Which cubic operators a lower bound can do without

Example 1: glyoxylic acid with its O1–C2 bond stretched to 1.60 Å, in the valence orbitals of 6-31G

Glyoxylic acid (C₂H₂O₃, SMILES O=CC(=O)O, with its heavy atoms numbered from the left), with its O1–C2 bond stretched from 1.19 to 1.60 Å. Its nuclei are fixed at these points, in Å:
O1 −0.399 −2.121 0
C2 0.601 −0.871 0
C3 0.161 0.596 0
O4 0.947 1.505 0
O5 −1.154 0.734 0
H6 1.701 −0.965 0
H7 −1.417 1.669 0
We keep 28 electrons in 22 localized RHF/6-31G valence orbitals, freeze 10 core electrons and leave out everything beyond the span of the intrinsic atomic orbitals (built on a minimal ANO-RCC basis). Filled in Hartree–Fock: 1 = s(O1), 2 = p(O1), 3 = σ(O1–C2), 4 = πz(O1–C2), 5 = σ(C2–C3), 6 = σ(C2–H6), 7 = σ(C3–O4), 8 = πz(C3–O4), 9 = σ(C3–O5), 10 = sp(O4), 11 = p(O4), 12 = sp(O5), 13 = pz(O5), 14 = σ(O5–H7). Empty: 15 = σ*(O1–C2), 16 = πz*(O1–C2), 17 = σ*(C2–C3), 18 = σ*(C2–H6), 19 = σ*(C3–O4), 20 = πz*(C3–O4), 21 = σ*(C3–O5), 22 = σ*(O5–H7).

H is the Hamiltonian in these orbitals, defined by its integrals rounded to doubles, and E₀ is its lowest singlet energy, in this finite basis and not the continuum. Energies are in millihartree, measured from the Hartree–Fock energy, rounded to −301.19038 hartree. Hartree–Fock means the solution that our iterations reach, which need not be the lowest. Bounds are proved, rounding errors included, and other numbers are only computed. The bounds are rounded outwards, and the windows between them come from the printed numbers. A solve can stop short of its optimum, usually by under 0.1 millihartree, so two solves of the same program can differ slightly.

A lower bound L comes from a semidefinite program that writes H − L as a sum of squares, plus terms that vanish at this electron number and spin. The P, Q and G conditions supply the squares O†O in which O is a sum of terms a_p a_q (P), of terms a†_p a†_q (Q), or of terms a†_p a_q and a constant (G). The T2′ condition supplies (C + u)†(C + u) + (C + v)(C + v)†, whose three-body parts cancel. Here C is a sum of cubic terms a†_p a_q a_r, and u and v are sums of single annihilators. We use the doublet part of T2′, in which C has spin ½ and is a sum of terms E_pq a_r, where E_pq = a†_p↑ a_q↑ + a†_p↓ a_q↓. The dual program minimizes the energy over one- and two-electron density matrices that give the vanishing terms a zero mean and no allowed square a negative one. No real state need have these relaxed density matrices. A square's mean is a quadratic form in its coefficients, so each condition says that this form's matrix has no negative eigenvalue. To write it, we normal-order the terms with respect to Hartree–Fock, and count distinct products of spin-orbital operators as orthonormal.

An upper bound comes from a trial state, for which we try two or more choices of orbitals and starting point, suggested by a rough solve with T2′, and keep the most promising. Apart from the bound, we compute the state's second-order perturbation correction, from a random sample of its terms if there are too many to sum.

A selected-CI trial state of about 2 million determinants in localized orbitals gives E₀ ≤ −334.8, and second-order perturbation theory would lower its energy by 0.72. P, Q and G give E₀ ≥ −427.6, so the window between the bounds is 92.8 wide.

The whole T2′ matrix has rows for 22³ = 10648 index triples pqr. It gives E₀ ≥ −340.5, a window of 5.7. We now shrink it. Each round tries removing each of several sets of triples, solves again, and keeps the removal that loses least per triple. We stop after 11 rounds, or sooner if we have lost 40% of the whole matrix's gain or have fewer than four candidates.

We sort the orbitals into classes: c = 4, 16 (most correlated, with an occupation in the trial state more than 0.2 from Hartree–Fock's); f = 1–3, 5–14 (other filled); e = 15, 17–22 (other empty). A pattern such as e†ce stands for the terms a†_p a_q a_r with p in e, one of q and r in c and the other in e, and ∗ is any orbital.

Two measures of a set come from the present certificate, before any new solve. Its weight is its share of the squared coefficients of all the cubic terms. Its deletion cost is the mean that the squares would have at the relaxed density matrices, where they now vanish, if we just deleted those terms.

We consider the patterns with at most one ∗. A round's candidates are those that hold between 5% and 60% of the remaining triples, counting as one any that would remove the same triples. We measure them all, or a random 50 if there are more. If there are more than eight, we try the five with the lowest ratio of deletion cost to (triples removed)^1.5, and three others at random.

Round 1, with 10648 triples. We try 8 of the 18 candidates.
set | triples | weight | deletion cost
f†cf | 676 | 7.7% | 4.7
f†c∗ | 1092 | 8.4% | 10.6
f†ff | 2197 | 28% | 19.9
f†f∗ | 5239 | 67% | 61.6
e†ff | 1183 | 1.7% | 87.3
∗†ff | 3718 | 30% | 108
∗†fe | 4004 | 44% | 57.2
∗†ee | 1078 | 8.1% | 94.8
Losses (here and below, from the unrounded bounds), smallest first: f†cf 1.4, f†ff 3.2, f†c∗ 4.5, ∗†ee 7.3, e†ff 8.4, ∗†ff 13.2, ∗†fe 16.1, f†f∗ 19.0.
We remove f†ff, which leaves E₀ ≥ −343.6, a window of 8.8.

Round 2, with 8451 triples. We try 8 of the 18 candidates.
set | triples | weight | deletion cost
f†cf | 676 | 7.9% | 5.0
f†c∗ | 1092 | 8.6% | 13.0
f†f∗ | 3042 | 67% | 64.7
e†fe | 1274 | 3.7% | 5.8
e†f∗ | 2821 | 4.7% | 52.3
∗†cf | 1144 | 9.2% | 17.1
∗†ce | 616 | 6.5% | 32.2
∗†fe | 4004 | 63% | 64.3
Losses, smallest first: f†cf 1.6, e†fe 3.0, f†c∗ 6.4, ∗†ce 7.7, ∗†cf 7.9, f†f∗ 15.9, e†f∗ 16.4, ∗†fe 23.1.
We remove e†fe, which leaves E₀ ≥ −346.6, a window of 11.8.

Round 3, with 7177 triples. We try 8 of the 20 candidates.
set | triples | weight | deletion cost
c†fe | 364 | 0.4% | 0.75
c†f∗ | 806 | 1.7% | 9.4
c†e∗ | 518 | 4.6% | 20.4
f†cf | 676 | 8.1% | 5.3
f†c∗ | 1092 | 8.9% | 13.6
f†fe | 2366 | 59% | 60.4
f†f∗ | 3042 | 68% | 65.3
e†e∗ | 539 | 22% | 30.4
Losses, smallest first: c†fe 0.48, f†cf 1.8, c†f∗ 4.8, c†e∗ 6.7, f†c∗ 7.1, e†e∗ 7.8, f†fe 19.6, f†f∗ 21.9.
We remove c†fe, which leaves E₀ ≥ −347.1, a window of 12.3.

Round 4, with 6813 triples. We try 8 of the 18 candidates.
set | triples | weight | deletion cost
c†f∗ | 442 | 1.3% | 8.4
f†cf | 676 | 9.1% | 6.1
f†c∗ | 1092 | 9.9% | 14.3
f†fe | 2366 | 59% | 59.0
f†f∗ | 3042 | 68% | 65.4
e†cf | 364 | 0.2% | 3.1
e†ff | 1183 | 0.7% | 32.3
∗†cf | 1144 | 10% | 17.6
Losses, smallest first: e†cf 1.7, f†cf 2.3, c†f∗ 4.3, f†c∗ 8.2, ∗†cf 9.8, e†ff 12.1, f†fe 19.7, f†f∗ 22.6.
We remove f†cf, which leaves E₀ ≥ −349.4, a window of 14.6.

Round 5, with 6137 triples. We try 8 of the 17 candidates.
set | triples | weight | deletion cost
c†ff | 338 | 0.1% | 0.98
f†c∗ | 416 | 1.1% | 8.2
f†fe | 2366 | 65% | 56.6
e†cf | 364 | 0.1% | 2.2
e†c∗ | 588 | 1.0% | 3.1
e†ff | 1183 | 0.8% | 33.7
∗†ff | 1521 | 0.9% | 34.5
∗†ee | 1078 | 23% | 99.4
Losses, smallest first: c†ff 0.97, e†cf 1.5, e†c∗ 3.5, f†c∗ 5.9, e†ff 12.7, ∗†ff 13.5, f†fe 20.3, ∗†ee 20.6.
We remove c†ff, which leaves E₀ ≥ −350.3, a window of 15.5.

Round 6, with 5799 triples. We try 8 of the 14 candidates.
set | triples | weight | deletion cost
f†fe | 2366 | 66% | 56.9
f†e∗ | 3367 | 68% | 135
e†cf | 364 | 0.1% | 1.7
e†c∗ | 588 | 1.0% | 2.8
e†ff | 1183 | 0.8% | 32.3
e†f∗ | 1547 | 0.9% | 34.3
∗†cf | 468 | 1.9% | 11.5
∗†ee | 1078 | 22% | 98.3
Losses, smallest first: e†cf 1.3, e†c∗ 3.3, ∗†cf 7.2, e†ff 12.5, e†f∗ 14.1, f†fe 20.8, ∗†ee 21.4, f†e∗ 38.1.
We remove e†cf, which leaves E₀ ≥ −351.7, a window of 16.9.

Round 7, with 5435 triples. We try 8 of the 9 candidates.
set | triples | weight | deletion cost
f†ce | 364 | 0.4% | 7.7
f†c∗ | 416 | 1.7% | 10.1
f†fe | 2366 | 66% | 54.8
f†ee | 637 | 1.9% | 73.4
e†ff | 1183 | 0.8% | 32.8
e†e∗ | 539 | 21% | 22.5
∗†ce | 616 | 6.4% | 30.8
∗†ee | 1078 | 22% | 96.6
Losses, smallest first: f†ce 5.0, e†e∗ 7.5, f†c∗ 8.4, e†ff 12.7, ∗†ce 12.8, f†ee 18.2, f†fe 21.3, ∗†ee 22.2.
We remove f†fe, which leaves E₀ ≥ −373.0, a window of 38.2.

Round 8, with 3069 triples. We try 8 of the 13 candidates.
set | triples | weight | deletion cost
c†e∗ | 154 | 10% | 13.5
f†ce | 364 | 2.3% | 6.6
f†ee | 637 | 11% | 53.4
e†ce | 196 | 3.7% | 0.71
e†c∗ | 224 | 7.6% | 1.6
e†ee | 343 | 31% | 5.5
e†e∗ | 539 | 34% | 6.2
∗†ee | 1078 | 42% | 60.5
Losses, smallest first: e†ce 1.1, e†c∗ 2.1, f†ce 5.2, c†e∗ 8.8, e†ee 8.9, e†e∗ 10.0, f†ee 17.0, ∗†ee 24.6.
We remove e†ce, which leaves E₀ ≥ −374.1, a window of 39.3.

Round 9, with 2873 triples. We try 8 of the 10 candidates.
set | triples | weight | deletion cost
f†ce | 364 | 2.4% | 6.9
f†c∗ | 416 | 11% | 9.9
f†ee | 637 | 11% | 52.3
f†e∗ | 1001 | 13% | 58.9
e†ff | 1183 | 12% | 58.6
e†ee | 343 | 32% | 5.5
∗†ce | 420 | 12% | 18.9
∗†ee | 1078 | 44% | 59.2
Losses, smallest first: f†ce 5.4, e†ee 8.8, f†c∗ 9.2, ∗†ce 11.9, f†ee 16.5, f†e∗ 17.7, e†ff 22.1, ∗†ee 24.5.
We remove f†ce, which leaves E₀ ≥ −379.5, a window of 44.7.

Of the 87.1 that the whole matrix gains over P, Q and G, 54% of the triples keep 89% and 24% of the triples keep 55%.

Example 2: triazene with its N1–N2–N3–H6 dihedral at 80°, in the valence orbitals of 6-31G

The definitions and methods carry over from above, with every symbol now referring to this example.

Triazene (H₃N₃, SMILES NN=N, with its heavy atoms numbered from the left), turned about its N2–N3 bond so that the dihedral N1–N2–N3–H6 is 80° (from 0°). Its nuclei are fixed at these points, in Å:
N1 0.349 0.052 −1.004
N2 −0.228 −0.417 0.082
N3 −0.166 0.163 1.149
H4 0.878 0.927 −1.004
H5 0.26 −0.477 −1.854
H6 −0.824 0.963 1.272
We keep 18 electrons in 15 localized RHF/6-31G valence orbitals, freeze 6 core electrons and leave out everything beyond the span of the intrinsic atomic orbitals (built on a minimal ANO-RCC basis). Filled in Hartree–Fock: 1 = p(N1), 2 = σ(N1–N2), 3 = σ(N1–H4), 4 = σ(N1–H5), 5 = sp(N2), 6 = σ(N2–N3), 7 = sp(N2) − sp(N3), 8 = σ(N2–N3–H6), 9 = sp(N3). Empty: 10 = σ*(N1–N2), 11 = π*(N1–N2–N3), 12 = σ*(N1–H4), 13 = σ*(N1–H5), 14 = σ*(N2–N3), 15 = σ*(N3–H6).

Energies are in millihartree, measured from the Hartree–Fock energy, rounded to −164.83554 hartree.

A selected-CI trial state of about 500,000 determinants in localized orbitals gives E₀ ≤ −199.2, and second-order perturbation theory would lower its energy by 0.16. P, Q and G give E₀ ≥ −259.1, so the window between the bounds is 59.9 wide.

The whole T2′ matrix has rows for 15³ = 3375 index triples pqr. It gives E₀ ≥ −201.6, a window of 2.4. We now shrink it.

We sort the orbitals into classes: n = 1, 5, 9 (filled, on one atom); f = 2–4, 6–8 (other filled); e = 10–15 (empty). A pattern such as e†ne stands for the terms a†_p a_q a_r with p in e, one of q and r in n and the other in e, and ∗ is any orbital.

We consider the patterns with at most one ∗.

Round 1, with 3375 triples. We try 8 of the 25 candidates.
set | triples | weight | deletion cost
n†fe | 216 | 2.4% | 0.96
n†f∗ | 432 | 7.9% | 2.5
n†e∗ | 432 | 10% | 19.4
f†nf | 216 | 9.1% | 4.4
f†n∗ | 486 | 13% | 6.5
e†fe | 432 | 10% | 5.5
∗†nf | 540 | 14% | 20.9
∗†fe | 1080 | 37% | 18.2
Losses (here and below, from the unrounded bounds), smallest first: n†fe 0.60, f†nf 0.63, e†fe 1.4, n†f∗ 1.5, f†n∗ 1.6, ∗†nf 4.5, n†e∗ 5.0, ∗†fe 7.9.
We remove n†fe, which leaves E₀ ≥ −202.2, a window of 3.0.

Round 2, with 3159 triples. We try 8 of the 24 candidates.
set | triples | weight | deletion cost
n†f∗ | 216 | 6.3% | 1.9
f†nf | 216 | 12% | 6.3
f†ne | 216 | 3.1% | 2.3
e†n∗ | 486 | 11% | 28.6
e†fe | 432 | 11% | 5.9
e†e∗ | 864 | 33% | 18.4
∗†ne | 540 | 19% | 10.4
∗†fe | 864 | 32% | 16.2
Losses, smallest first: f†ne 0.79, n†f∗ 0.87, f†nf 1.4, e†fe 1.7, ∗†ne 5.2, ∗†fe 7.3, e†n∗ 7.4, e†e∗ 10.0.
We remove f†ne, which leaves E₀ ≥ −202.9, a window of 3.7.

Round 3, with 2943 triples. We try 8 of the 23 candidates.
set | triples | weight | deletion cost
n†f∗ | 216 | 8.3% | 2.7
f†nf | 216 | 13% | 6.5
f†f∗ | 864 | 41% | 19.1
e†ff | 216 | 1.7% | 42.0
e†fe | 432 | 13% | 7.0
e†e∗ | 864 | 35% | 19.4
∗†ff | 540 | 12% | 45.7
∗†fe | 864 | 31% | 15.9
Losses, smallest first: n†f∗ 1.6, f†nf 1.7, e†fe 2.1, e†ff 4.8, ∗†ff 6.1, ∗†fe 8.2, f†f∗ 8.4, e†e∗ 11.1.
We remove e†fe, which leaves E₀ ≥ −205.1, a window of 5.9.

Round 4, with 2511 triples. We try 8 of the 22 candidates.
set | triples | weight | deletion cost
n†n∗ | 243 | 13% | 4.8
n†f∗ | 216 | 4.8% | 1.7
f†nf | 216 | 13% | 7.7
f†n∗ | 270 | 14% | 8.2
f†ff | 216 | 1.8% | 1.0
f†f∗ | 864 | 49% | 27.6
∗†nf | 540 | 18% | 20.2
∗†ee | 540 | 23% | 86.3
Losses, smallest first: f†ff 0.79, n†f∗ 1.6, f†nf 1.8, f†n∗ 2.2, n†n∗ 5.2, ∗†nf 9.8, f†f∗ 11.6, ∗†ee 15.6.
We remove f†ff, which leaves E₀ ≥ −205.9, a window of 6.7.

Round 5, with 2295 triples. We try 8 of the 21 candidates.
set | triples | weight | deletion cost
n†n∗ | 243 | 12% | 4.6
n†f∗ | 216 | 4.5% | 1.8
f†f∗ | 648 | 50% | 27.6
f†ee | 216 | 2.2% | 58.8
e†ff | 216 | 0.8% | 22.3
e†e∗ | 432 | 33% | 19.7
∗†nf | 540 | 17% | 19.5
∗†ne | 324 | 18% | 10.1
Losses, smallest first: n†f∗ 1.6, n†n∗ 4.9, e†ff 5.6, ∗†ne 5.8, e†e∗ 9.2, ∗†nf 9.9, f†f∗ 10.8, f†ee 13.0.
We remove n†f∗, which leaves E₀ ≥ −207.4, a window of 8.2.

Round 6, with 2079 triples. We try 8 of the 21 candidates.
set | triples | weight | deletion cost
n†ne | 108 | 8.0% | 3.7
n†n∗ | 135 | 9.6% | 4.2
f†nf | 216 | 11% | 6.2
f†n∗ | 270 | 12% | 6.5
f†f∗ | 648 | 53% | 28.7
f†e∗ | 648 | 44% | 82.6
∗†nf | 432 | 12% | 16.2
∗†ne | 324 | 18% | 9.9
Losses, smallest first: f†nf 2.1, f†n∗ 2.5, n†ne 3.2, n†n∗ 3.8, ∗†ne 6.8, ∗†nf 9.1, f†f∗ 12.0, f†e∗ 21.6.
We remove f†n∗, which leaves E₀ ≥ −209.9, a window of 10.7.

Round 7, with 1809 triples. We try 8 of the 16 candidates.
set | triples | weight | deletion cost
n†ne | 108 | 12% | 5.2
f†fe | 432 | 52% | 25.3
e†nf | 216 | 0.4% | 8.8
e†ne | 216 | 2.3% | 1.4
e†n∗ | 486 | 3.0% | 15.5
e†ee | 216 | 28% | 13.4
e†e∗ | 432 | 30% | 14.7
∗†ne | 324 | 14% | 6.4
Losses, smallest first: e†ne 2.1, n†ne 4.0, e†ee 6.4, ∗†ne 6.7, e†nf 7.0, e†e∗ 9.1, f†fe 9.8, e†n∗ 11.9.
We remove e†ne, which leaves E₀ ≥ −212.0, a window of 12.8.

Round 8, with 1593 triples. We try 8 of the 14 candidates.
set | triples | weight | deletion cost
n†n∗ | 135 | 14% | 6.2
n†e∗ | 216 | 14% | 18.1
f†fe | 432 | 52% | 23.5
f†ee | 216 | 2.7% | 55.4
e†nf | 216 | 0.4% | 8.4
e†n∗ | 270 | 0.7% | 13.9
e†ff | 216 | 0.8% | 16.8
e†f∗ | 432 | 1.3% | 25.5
Losses, smallest first: e†ff 5.4, n†n∗ 5.5, e†nf 7.3, f†fe 9.7, e†n∗ 9.8, e†f∗ 11.2, n†e∗ 13.4, f†ee 14.1.
We remove f†fe, which leaves E₀ ≥ −221.7, a window of 22.5.

Round 9, with 1161 triples. We try 8 of the 12 candidates.
set | triples | weight | deletion cost
n†ne | 108 | 37% | 3.7
n†n∗ | 135 | 40% | 4.0
n†e∗ | 216 | 40% | 15.9
e†nf | 216 | 2.5% | 9.8
e†n∗ | 270 | 3.5% | 13.9
e†f∗ | 432 | 9.6% | 39.4
e†ee | 216 | 35% | 5.2
∗†nn | 81 | 4.5% | 4.5
Losses, smallest first: ∗†nn 3.2, n†ne 4.4, n†n∗ 5.2, e†ee 7.7, e†nf 8.8, e†n∗ 10.2, n†e∗ 11.7, e†f∗ 15.6.
We remove e†ee, which leaves E₀ ≥ −229.4, a window of 30.2.

Of the 57.5 that the whole matrix gains over P, Q and G, 87% of the triples keep 98%, 62% of the triples keep 90% and 28% of the triples keep 52%.

Example 3: fluoramine with the three bonds at N each 16° out of plane, in 6-31G*

The definitions and methods carry over from above, with every symbol now referring to this example.

Fluoramine (FH₂N, SMILES NF), with the three bonds at N each 16° out of plane. Its nuclei are fixed at these points, in Å:
N 0.641 0.164 0
F −0.737 −0.092 0
H3 1.073 −0.161 0.867
H4 1.073 −0.161 −0.867
We keep 14 electrons in 30 localized RHF/6-31G* orbitals, and freeze 4 core electrons. Filled in Hartree–Fock: 1 = sp(N), 2 = σ(N–F), 3 = σ(N–H3), 4 = σ(N–H4), 5 = s(F), 6 = pz(F), 7 = p(F). Empty: 8 = σ*(N–F), 9 = σ*(N–H3), 10 = σ*(N–H4). Outer (empty, and beyond the valence shells): 11–19 = s, px, py, pz, dxy, dyz, dz², dxz, dx²−y² on N; 20–28 = s, px, py, pz, dxy, dyz, dz², dxz, dx²−y² on F; 29 = s on H3; 30 = s on H4.

Energies are in millihartree, measured from the Hartree–Fock energy, rounded to −154.94265 hartree.

A selected-CI trial state of about 1 million determinants in localized orbitals gives E₀ ≤ −354.6, and second-order perturbation theory would lower its energy by 3.3. P, Q and G give E₀ ≥ −448.8, so the window between the bounds is 94.2 wide.

The whole T2′ matrix has rows for 30³ = 27000 index triples pqr. It gives E₀ ≥ −360.4, a window of 5.8. We now shrink it.

The sets are built from these groups of orbitals. A group's change in occupation is the sum of |occupation − Hartree–Fock occupation| over its orbitals.
group | orbitals | change in occupation in the trial state
sp(N) | 1 | 0.035
σ(N–F) | 2, 8 | 0.109
N–H bonds | 3, 4, 9, 10 | 0.112
filled(F) | 5–7 | 0.062
outer(N) | 11–19 | 0.046
outer(F) | 20–28 | 0.060
outer(H) | 29, 30 | 0.004

We consider the sets of triples with at least k indices in a union of up to k groups, for k = 1, 2 or 3.

Round 1, with 27000 triples. We try 8 of the 53 candidates.
set | triples | weight | deletion cost
(a) at least one index in σ(N–F) | 5048 | 34% | 114
(b) at least two indices in outer(N) | 5832 | 20% | 14.2
(c) at least two indices in σ(N–F) ∪ outer(N) | 8228 | 30% | 81.4
(d) all three indices in outer(N) ∪ outer(F) | 5832 | 6.9% | 1.4
(e) all three indices in sp(N) ∪ N–H bonds ∪ outer(F) | 2744 | 12% | 44.3
(f) all three indices in sp(N) ∪ outer(N) ∪ outer(F) | 6859 | 13% | 18.5
(g) all three indices in sp(N) ∪ outer(F) ∪ outer(H) | 1728 | 5.2% | 2.1
(h) all three indices in outer(N) ∪ outer(F) ∪ outer(H) | 8000 | 8.7% | 1.7
Losses (here and below, from the unrounded bounds), smallest first: (d) 0.64, (g) 0.68, (h) 0.72, (b) 4.8, (f) 7.9, (e) 11.8, (c) 37.8, (a) 57.0.
We remove (h), which leaves E₀ ≥ −361.1, a window of 6.5.

Round 2, with 19000 triples. We try 8 of the 53 candidates.
set | triples | weight | deletion cost
(a) at least one index in σ(N–F) | 5048 | 37% | 110
(b) at least one index in outer(N) | 11070 | 34% | 75.8
(c) at least two indices in outer(F) | 2430 | 29% | 30.4
(d) at least one index in outer(F) | 11070 | 38% | 123
(e) at least one index in outer(H) | 2880 | 9.6% | 6.9
(f) at least two indices in outer(N) ∪ outer(F) | 9720 | 52% | 45.9
(g) at least two indices in outer(N) ∪ outer(H) | 3630 | 27% | 15.8
(h) all three indices in σ(N–F) ∪ N–H bonds ∪ outer(N) | 2646 | 26% | 87.4
Losses, smallest first: (g) 6.6, (e) 7.4, (c) 8.0, (f) 17.5, (h) 37.7, (d) 50.3, (b) 51.1, (a) 61.0.
We remove (f), which leaves E₀ ≥ −378.6, a window of 24.0.

Round 3, with 9280 triples. We try 8 of the 51 candidates.
set | triples | weight | deletion cost
(a) at least one index in N–H bonds | 5536 | 59% | 94.5
(b) at least one index in outer(H) | 2880 | 29% | 5.3
(c) at least two indices in outer(N) ∪ outer(H) | 1200 | 22% | 1.7
(d) at least two indices in outer(F) ∪ outer(H) | 1200 | 9.5% | 0.86
(e) all three indices in sp(N) ∪ filled(F) ∪ outer(N) | 496 | 5.9% | 15.3
(f) all three indices in σ(N–F) ∪ filled(F) ∪ outer(F) | 800 | 25% | 117
(g) all three indices in N–H bonds ∪ filled(F) ∪ outer(N) | 1666 | 24% | 44.5
(h) all three indices in filled(F) ∪ outer(N) ∪ outer(H) | 684 | 5.6% | 3.2
Losses, smallest first: (d) 0.82, (c) 1.8, (h) 3.7, (b) 7.5, (e) 13.3, (g) 28.5, (f) 34.7, (a) 49.4.
We remove (d), which leaves E₀ ≥ −379.4, a window of 24.8.

Round 4, with 8080 triples. We try 8 of the 47 candidates.
set | triples | weight | deletion cost
(a) at least one index in σ(N–F) | 2864 | 38% | 93.3
(b) at least one index in outer(N) | 3780 | 42% | 57.7
(c) at least one index in outer(H) | 1680 | 20% | 5.2
(d) at least two indices in N–H bonds ∪ outer(F) | 2608 | 34% | 56.6
(e) at least two indices in filled(F) ∪ outer(N) | 2214 | 16% | 73.1
(f) at least two indices in outer(N) ∪ outer(H) | 1080 | 14% | 1.0
(g) all three indices in N–H bonds ∪ filled(F) ∪ outer(F) | 1666 | 22% | 88.8
(h) all three indices in filled(F) ∪ outer(N) ∪ outer(H) | 648 | 5.7% | 3.3
Losses, smallest first: (f) 1.3, (h) 3.8, (c) 6.7, (e) 30.9, (d) 34.3, (g) 35.2, (b) 41.3, (a) 57.8.
We remove (f), which leaves E₀ ≥ −380.7, a window of 26.1.

Round 5, with 7000 triples. We try 8 of the 45 candidates.
set | triples | weight | deletion cost
(a) at least one index in filled(F) | 3717 | 36% | 112
(b) at least one index in outer(N) | 2700 | 32% | 56.0
(c) at least one index in outer(H) | 600 | 4.0% | 4.8
(d) at least two indices in N–H bonds ∪ filled(F) | 3724 | 55% | 127
(e) at least two indices in N–H bonds ∪ outer(F) | 2608 | 37% | 55.6
(f) all three indices in sp(N) ∪ filled(F) ∪ outer(N) | 496 | 8.3% | 15.1
(g) all three indices in σ(N–F) ∪ N–H bonds ∪ outer(H) | 432 | 19% | 49.7
(h) all three indices in N–H bonds ∪ outer(N) ∪ outer(F) | 928 | 24% | 36.8
Losses, smallest first: (c) 5.4, (f) 13.4, (h) 22.6, (g) 23.9, (e) 34.4, (b) 40.0, (a) 44.0, (d) 60.3.
We remove (c), which leaves E₀ ≥ −386.1, a window of 31.5.

Round 6, with 6400 triples. We try 8 of the 39 candidates.
set | triples | weight | deletion cost
(a) at least one index in filled(F) | 3411 | 37% | 111
(b) at least one index in outer(N) | 2700 | 33% | 52.9
(c) at least one index in outer(F) | 2700 | 27% | 89.4
(d) at least two indices in N–H bonds ∪ outer(N) | 2512 | 46% | 66.6
(e) at least two indices in N–H bonds ∪ outer(F) | 2512 | 38% | 47.5
(f) at least two indices in filled(F) ∪ outer(F) | 1836 | 29% | 93.4
(g) all three indices in σ(N–F) ∪ N–H bonds ∪ outer(N) | 1188 | 41% | 61.8
(h) all three indices in N–H bonds ∪ filled(F) ∪ outer(N) | 1666 | 35% | 38.1
Losses, smallest first: (h) 26.1, (e) 30.5, (f) 33.8, (g) 34.2, (d) 34.9, (b) 36.5, (c) 36.8, (a) 42.0.
We remove (e), which leaves E₀ ≥ −416.5, a window of 61.9.

Of the 88.4 that the whole matrix gains over P, Q and G, 70% of the triples keep 99% and 14% of the triples keep 37%.